Order of two Bloch levels at Z in a tetragonal lattice with space group P4₂/nbc

A particle in the infinite continuum has H = −∇² + V, with

V = −3 C₁ − 1.5 C₂ + 2 C₃
C₁ = sin x sin y
C₂ = cos 2x cos z − cos 2y cos z
C₃ = sin 2x cos y sin z + cos x sin 2y sin z

The coordinates are the phases bᵢ·r of the cell's reciprocal basis, so ∇² = ∂x² + ∂y² + 1.5∂z², with energies in units of ħ²b₁²/2m. Reciprocal vectors G = (h, j, l) have integer entries, and |G|² = h² + j² + 1.5l².

At Bloch vector k = (0, 0, 1/2), sector A is even under (x, y, z) → (x + π, −y, z) and (x + π, y + π, −z), and odd under (−x + π, y, −z). Sector B is even under (x + π, −y, z) and (−x, −y, −z), and odd under (−x, y + π, z). Bound their lowest levels, E_A and E_B, and Δ = E_B − E_A.

Bounds are rounded outwards (lower ones down, upper ones up), and each term in a sum's upper bound is rounded up. Percentages and bounds on Δ come from the printed numbers.

Term by term V ≥ −(3×1 + 1.5×2 + 2×2) = −10, and subdividing the cell proves V ≥ v = −4.33.

Sector A has symmetrized waves of kinetic energy 1.375, 2.375, 4.375, …, of which 15 are needed.

function | kinetic energy t | mean square
f₁ = cos y sin(z/2) | 1.375 | 1/4
f₂ = cos x sin y cos(z/2) | 2.375 | 1/8
f₃ = sin 2x cos(z/2) | 4.375 | 1/4
f₄ = cos y sin(3z/2) | 4.375 | 1/4
f₅ = cos 2x cos y sin(z/2) | 5.375 | 1/8
f₆ = sin x sin 2y sin(z/2) | 5.375 | 1/8
f₇ = cos x sin y cos(3z/2) | 5.375 | 1/8
f₈ = sin 2x cos(3z/2) | 7.375 | 1/4
f₉ = sin 2x cos 2y cos(z/2) | 8.375 | 1/8
f₁₀ = cos 2x cos y sin(3z/2) | 8.375 | 1/8
f₁₁ = cos 3y sin(z/2) | 9.375 | 1/4
f₁₂ = cos x sin 3y cos(z/2) | 10.375 | 1/8
f₁₃ = sin 2x cos 2y cos(3z/2) | 11.375 | 1/8
f₁₄ = cos 3y sin(3z/2) | 12.375 | 1/4
f₁₅ = cos x sin 3y cos(3z/2) | 13.375 | 1/8

C₁f₁ = (1/2) f₆
C₂f₁ = (1/4) f₁ − (1/4) f₄ − (1/2) f₅ + (1/2) f₁₀ + (1/4) f₁₁ − (1/4) f₁₄
C₃f₁ = (1/4) f₂ + (1/4) f₃ − (1/4) f₇ − (1/4) f₈ + (1/4) f₉ + (1/4) f₁₂ − (1/4) f₁₃ − (1/4) f₁₅
Vf₁ = −0.375 f₁ + 0.5 f₂ + 0.5 f₃ + 0.375 f₄ + 0.75 f₅ − 1.5 f₆ − 0.5 f₇ − 0.5 f₈ + 0.5 f₉ − 0.75 f₁₀ − 0.375 f₁₁ + 0.5 f₁₂ − 0.5 f₁₃ + 0.375 f₁₄ − 0.5 f₁₅

So f₁ has energy θ = 1.375 − 0.375 = 1, and squared couplings (after normalization) w₂ = 0.5²/2 = 0.125, w₃ = 0.5² = 0.25, w₄ = 0.375² = 0.140625, w₅ = 0.75²/2 = 0.28125, w₆ = 1.5²/2 = 1.125, w₇ = 0.5²/2 = 0.125, w₈ = 0.5² = 0.25, w₉ = 0.5²/2 = 0.125, w₁₀ = 0.75²/2 = 0.28125, w₁₁ = 0.375² = 0.140625, w₁₂ = 0.5²/2 = 0.125, w₁₃ = 0.5²/2 = 0.125, w₁₄ = 0.375² = 0.140625 and w₁₅ = 0.5²/2 = 0.125. Orthogonal to f₁, H ≥ t + v ≥ 2.375 − 4.33 = −1.955. By the Schur complement, any E below −1.955 with Σ w/(t + v − E) ≤ θ − E is a lower bound. At E = −2.02 the sum is 0.125/0.065 + 0.390625/2.065 + 1.53125/3.065 + 0.25/5.065 + 0.40625/6.065 + 0.140625/7.065 + 0.125/8.065 + 0.125/9.065 + 0.140625/10.065 + 0.125/11.065 ≤ 1.924 + 0.190 + 0.500 + 0.050 + 0.067 + 0.020 + 0.016 + 0.014 + 0.014 + 0.012 = 2.807, and θ − E = 3.02, so E_A ≥ −2.02. Temple's inequality gives nothing from f₁, since −1.955, the bound on the sector's second level, doesn't exceed θ. V averages −0.375 in f₆, so f₁ + u f₆ has energy (1 − 1.5 u + 2.5 u²)/(1 + 0.5 u²), and u = 0.35 gives E_A ≤ 0.74.

Sector B starts at t = 1.375, 2.375, 4.375, …, of which 15 are needed.

function | t | mean square
g₁ = cos y cos(z/2) | 1.375 | 1/4
g₂ = cos x sin y sin(z/2) | 2.375 | 1/8
g₃ = sin 2x sin(z/2) | 4.375 | 1/4
g₄ = cos y cos(3z/2) | 4.375 | 1/4
g₅ = cos 2x cos y cos(z/2) | 5.375 | 1/8
g₆ = sin x sin 2y cos(z/2) | 5.375 | 1/8
g₇ = cos x sin y sin(3z/2) | 5.375 | 1/8
g₈ = sin 2x sin(3z/2) | 7.375 | 1/4
g₉ = sin 2x cos 2y sin(z/2) | 8.375 | 1/8
g₁₀ = cos 2x cos y cos(3z/2) | 8.375 | 1/8
g₁₁ = cos 3y cos(z/2) | 9.375 | 1/4
g₁₂ = cos x sin 3y sin(z/2) | 10.375 | 1/8
g₁₃ = sin 2x cos 2y sin(3z/2) | 11.375 | 1/8
g₁₄ = cos 3y cos(3z/2) | 12.375 | 1/4
g₁₅ = cos x sin 3y sin(3z/2) | 13.375 | 1/8

C₁g₁ = (1/2) g₆
C₂g₁ = −(1/4) g₁ − (1/4) g₄ + (1/2) g₅ + (1/2) g₁₀ − (1/4) g₁₁ − (1/4) g₁₄
C₃g₁ = (1/4) g₂ + (1/4) g₃ + (1/4) g₇ + (1/4) g₈ + (1/4) g₉ + (1/4) g₁₂ + (1/4) g₁₃ + (1/4) g₁₅
Vg₁ = 0.375 g₁ + 0.5 g₂ + 0.5 g₃ + 0.375 g₄ − 0.75 g₅ − 1.5 g₆ + 0.5 g₇ + 0.5 g₈ + 0.5 g₉ − 0.75 g₁₀ + 0.375 g₁₁ + 0.5 g₁₂ + 0.5 g₁₃ + 0.375 g₁₄ + 0.5 g₁₅

Here θ = 1.375 + 0.375 = 1.75, and w₂ = 0.5²/2 = 0.125, w₃ = 0.5² = 0.25, w₄ = 0.375² = 0.140625, w₅ = 0.75²/2 = 0.28125, w₆ = 1.5²/2 = 1.125, w₇ = 0.5²/2 = 0.125, w₈ = 0.5² = 0.25, w₉ = 0.5²/2 = 0.125, w₁₀ = 0.75²/2 = 0.28125, w₁₁ = 0.375² = 0.140625, w₁₂ = 0.5²/2 = 0.125, w₁₃ = 0.5²/2 = 0.125, w₁₄ = 0.375² = 0.140625 and w₁₅ = 0.5²/2 = 0.125. E must stay below 2.375 − 4.33 = −1.955. At E = −2 the sum is 0.125/0.045 + 0.390625/2.045 + 1.53125/3.045 + 0.25/5.045 + 0.40625/6.045 + 0.140625/7.045 + 0.125/8.045 + 0.125/9.045 + 0.140625/10.045 + 0.125/11.045 ≤ 2.778 + 0.192 + 0.503 + 0.050 + 0.068 + 0.020 + 0.016 + 0.014 + 0.014 + 0.012 = 3.667, and θ − E = 3.75, so E_B ≥ −2. Temple fails, as −1.955 ≤ θ. V averages 0.375 in g₆, so g₁ + u g₆ has energy (1.75 − 1.5 u + 2.875 u²)/(1 + 0.5 u²), and u = 0.35 gives E_B ≤ 1.49.

So far −2.74 ≤ Δ ≤ 3.51, which leaves the order open. Now let P project on a sector's n functions of least kinetic energy, listed above or not. Ritz's upper bound ignores the rest. Schur's lower bound keeps the couplings to them, but lowers V to −4.33 among them. Aronszajn's lowers W = V + 4.33 ≥ 0 to WP(PWP)⁻¹PW, and also bounds the second level, which Temple's inequality needs.

sector | n | Ritz (upper) | Schur | Aronszajn | Temple | (upper − best lower)/splitting | time
A | 1 | 1.00 | −2.02 | −1.97 | no bound | 515% | 5 ms
A | 4 | 0.60 | −0.52 | −0.30 | no bound | 156% | 5 ms
A | 11 | 0.21 | 0.08 | 0.10 | −1.15 | 19% | 6 ms
A | 25 | 0.142 | 0.123 | 0.124 | −0.156 | 3.1% | 8 ms
A | 59 | 0.12748 | 0.12712 | 0.12713 | 0.11609 | 0.061% | 16 ms
A | 131 | 0.1271709 | 0.1271677 | 0.1271678 | 0.1270057 | 0.00054% | 45 ms
B | 1 | 1.75 | −2.00 | −1.97 | no bound | 645% | 5 ms
B | 4 | 1.33 | −0.30 | 0.01 | no bound | 229% | 5 ms
B | 11 | 0.84 | 0.60 | 0.63 | −0.04 | 36% | 6 ms
B | 25 | 0.718 | 0.700 | 0.701 | 0.576 | 2.9% | 8 ms
B | 59 | 0.70468 | 0.70404 | 0.70407 | 0.69562 | 0.11% | 17 ms
B | 131 | 0.7041389 | 0.7041348 | 0.7041349 | 0.7040362 | 0.00069% | 45 ms

Hence 0.5769640 ≤ Δ ≤ 0.5769711, and A is lower. Among all the levels at this k (uncertified), E_A is shared by bands 5 and 6 and E_B is shared by bands 7 and 8.

First-order perturbation theory gives Δ = 0.75. Second order gives 1 − 0.125/1 − 0.390625/3 − 1.53125/4 − 0.25/6 − 0.40625/7 − 0.140625/8 − 0.125/9 − 0.125/10 − 0.140625/11 − 0.125/12 ≈ 0.195 for A, which is provably too high, by about 12% of |Δ|. For B it gives 1.75 − 0.125/1 − 0.390625/3 − 1.53125/4 − 0.25/6 − 0.40625/7 − 0.140625/8 − 0.125/9 − 0.125/10 − 0.140625/11 − 0.125/12 ≈ 0.945, which is provably too high, by about 42% of |Δ|.

Against E_A ≈ 0.1272, at n = 11 the Ritz value, 0.2066, is 0.0794 too high and the Schur bound, 0.0892, is 0.0380 too low. The omitted part of the state has mean kinetic energy 13 and mean potential −0.7 (uncertified), where the bound assumes −4.33. Giving every omitted function the least of their kinetic energies, 9.375, makes the Schur bound 0.0041, which multiplies its error by 3.2. Using the floor −10 instead makes the Schur bound −1.0001, which multiplies its error by 30.